When does a Dirac level dive? Critical couplings of the well 1/√(1 + r)

In the continuum in three dimensions (ħ = c = 1, unit mass), the radial Dirac equations are G′ + κG/r = (1 + E − V)F and F′ − κF/r = (1 − E + V)G. Here V = −ζf, with f = 1/√(1 + r). For κ = −1, 1 and −2, bound the ζ at which the lowest level reaches the lower continuum, E = −1. Errors are relative to that ζ.

Bounds are rounded outwards (lower ones down, upper ones up). Errors come from the printed numbers.

At E = −1, eliminating F leaves the form ∫[(G′ + κG/r)²/(ζf) + (2 − ζf)G²] dr, which is positive until the level dives. Completing the square with any y(r) gives ζ ≥ inf L, where L = (2 + y′ − 2κy/r)/((1 + y²)f). Setting the form to zero for a trial G, with averages in G², gives ζ ≤ (1 + √(1 + PK))/P, with P = ⟨f⟩ and K = ⟨(G′/G + κ/r)²/f⟩. From a simple start, and with coefficients from convex optimization, each step adds the term that does best and can be rounded and proved in interval arithmetic, with near ties going to the shorter formula. A few of the others, picked by rank, are compared with it, using unrounded and uncertified optima. The tables give L at a few radii, the lower bound's error, and the time to round and prove it. Errors are measured from the middle of a validated node count's interval.

Take κ = −1.
1. With y = 0.4, L = (2 + 0.8/r)/(1.16f) ≥ 3.4, tightest at r ≈ 1.1.
2. Adding r/(2 + r) removes 96% of the error. That gain would be 99% as large with e^(−0.5r) and 60% with r e^(−0.5r). With y = 0.014 + 0.936r/(2 + r), y′ + 2y/r = 0.028/r + 1.872(3 + r)/(2 + r)² and L ≥ 3.649, tightest at r ≈ 0.33 and 1.6.
3. Adding r/(4 + r²) removes 69% of the error. That gain would be 93% as large with r e^(−0.5r) and 17% with 1/(0.5 + r). With y = 0.018 + 1.03r/(2 + r) − 0.169r/(4 + r²), y′ + 2y/r = 0.036/r + 2.06(3 + r)/(2 + r)² − 0.169(12 + r²)/(4 + r²)² and L ≥ 3.6564, tightest at r ≈ 0.67 and 2.1.
4. Adding r e^(−0.2r) removes 73% of the error. That gain would be 99% as large with r/(25 + r²) and 58% with e^(−r). With y = 0.005 + 1.3r/(2 + r) − 0.247r/(4 + r²) − 0.07547r e^(−0.2r), y′ + 2y/r = 0.01/r + 2.6(3 + r)/(2 + r)² − 0.247(12 + r²)/(4 + r²)² + 0.015094(r − 15)e^(−0.2r) and L ≥ 3.65882, tightest at r ≈ 0.26, 1.1 and 2.4.
A node count gives 3.659714 < ζ < 3.659715.
step | L(0.3) | L(0.71) | L(1.3) | L(2.2) | L(4) | error | time
1 | 4.59 | 3.52 | 3.42 | 3.65 | 4.24 | 7.1% | 10 ms
2 | 3.651 | 3.658 | 3.652 | 3.658 | 3.768 | 0.29% | 80 ms
3 | 3.6712 | 3.6567 | 3.6578 | 3.6566 | 3.6974 | 0.091% | 0.1 s
4 | 3.65904 | 3.65978 | 3.65909 | 3.65900 | 3.6717 | 0.024% | 0.2 s
G = r e^(−0.94r) has P ≈ 0.647883 and K = ⟨0.94²/f⟩ ≈ 1.40299, so ζ ≤ 3.677 (0.47%).

Take κ = 1.
1. With y = −0.4, L = (2 + 0.8/r)/(1.16f) ≥ 3.4, tightest at r ≈ 1.1.
2. Adding 1/√r removes 97% of the error. That gain would be 97% as large with r/(0.5 + r). With y = 1.12 − 1.769/√r, y′ − 2y/r = −2.24/r + 4.4225/r^(3/2) and L ≥ 4.158, tightest at r ≈ 0.83 and 2.4.
3. Adding 1/(0.5 + r) removes 79% of the error. That gain would be 89% as large with e^(−r). With y = 1.6 − 3.5/√r + 1.855/(0.5 + r), y′ − 2y/r = −3.2/r + 8.75/r^(3/2) − 7.42(1 + 3r)/(r(1 + 2r)²) and L ≥ 4.1743, tightest at r ≈ 1.2 and 3.4.
A node count gives 4.17867 < ζ < 4.17868.
step | L(0.3) | L(0.93) | L(1.7) | L(2.8) | L(5) | error | time
1 | 4.59 | 3.43 | 3.50 | 3.84 | 4.56 | 19% | 8 ms
2 | 4.486 | 4.160 | 4.166 | 4.163 | 4.305 | 0.49% | 70 ms
3 | 4.2073 | 4.1773 | 4.1771 | 4.1759 | 4.1880 | 0.10% | 0.1 s
G = r² e^(−1.2r) has P ≈ 0.588390 and K = ⟨(3/r − 1.2)²/f⟩ ≈ 1.93082, so ζ ≤ 4.1836 (0.12%). G = r^(5/2) e^(−1.4r) has P ≈ 0.580071 and K = ⟨(3.5/r − 1.4)²/f⟩ ≈ 1.77963, so ζ ≤ 4.1816 (0.070%).

Take κ = −2.
1. With y = 0.4, L = (2 + 1.6/r)/(1.16f) ≥ 4.16, tightest at r ≈ 1.7.
2. Adding ln(1 + r) removes 99% of the error. That gain would be 97% as large with 1/(5 + r). With y = 0.043 + 0.357 ln(1 + r), y′ + 4y/r = 0.172/r + 0.357(4 ln(1 + r)/r + 1/(1 + r)) and L ≥ 4.3523, tightest at r ≈ 1.4.
3. Adding e^(−2r) removes 92% of the error. That gain would be 89% as large with 1/(5 + r). With y = 0.0446 + 0.3551 ln(1 + r) − 0.0355e^(−2r), y′ + 4y/r = 0.1784/r + 0.3551(4 ln(1 + r)/r + 1/(1 + r)) + 0.071(r − 2)e^(−2r)/r and L ≥ 4.35455, tightest at r ≈ 0.91 and 2.5.
A node count gives 4.354748 < ζ < 4.354749.
step | L(0.6) | L(1.3) | L(2.1) | L(3.1) | L(5) | error | time
1 | 5.09 | 4.22 | 4.19 | 4.39 | 4.90 | 4.5% | 9 ms
2 | 4.3943 | 4.3526 | 4.3534 | 4.3532 | 4.3536 | 0.056% | 60 ms
3 | 4.35533 | 4.35458 | 4.35456 | 4.35463 | 4.35797 | 0.0046% | 0.1 s
G = r² e^(−1.1r) has P ≈ 0.572229 and K = ⟨1.1²/f⟩ ≈ 2.16384, so ζ ≤ 4.3621 (0.17%). G = r^(5/2) e^(−1.3r) has P ≈ 0.566219 and K = ⟨(0.5/r − 1.3)²/f⟩ ≈ 2.03300, so ζ ≤ 4.3564 (0.038%).

The local and trial bounds alone prove that κ = −1 dives before κ = 1, and prove that κ = 1 dives before κ = −2.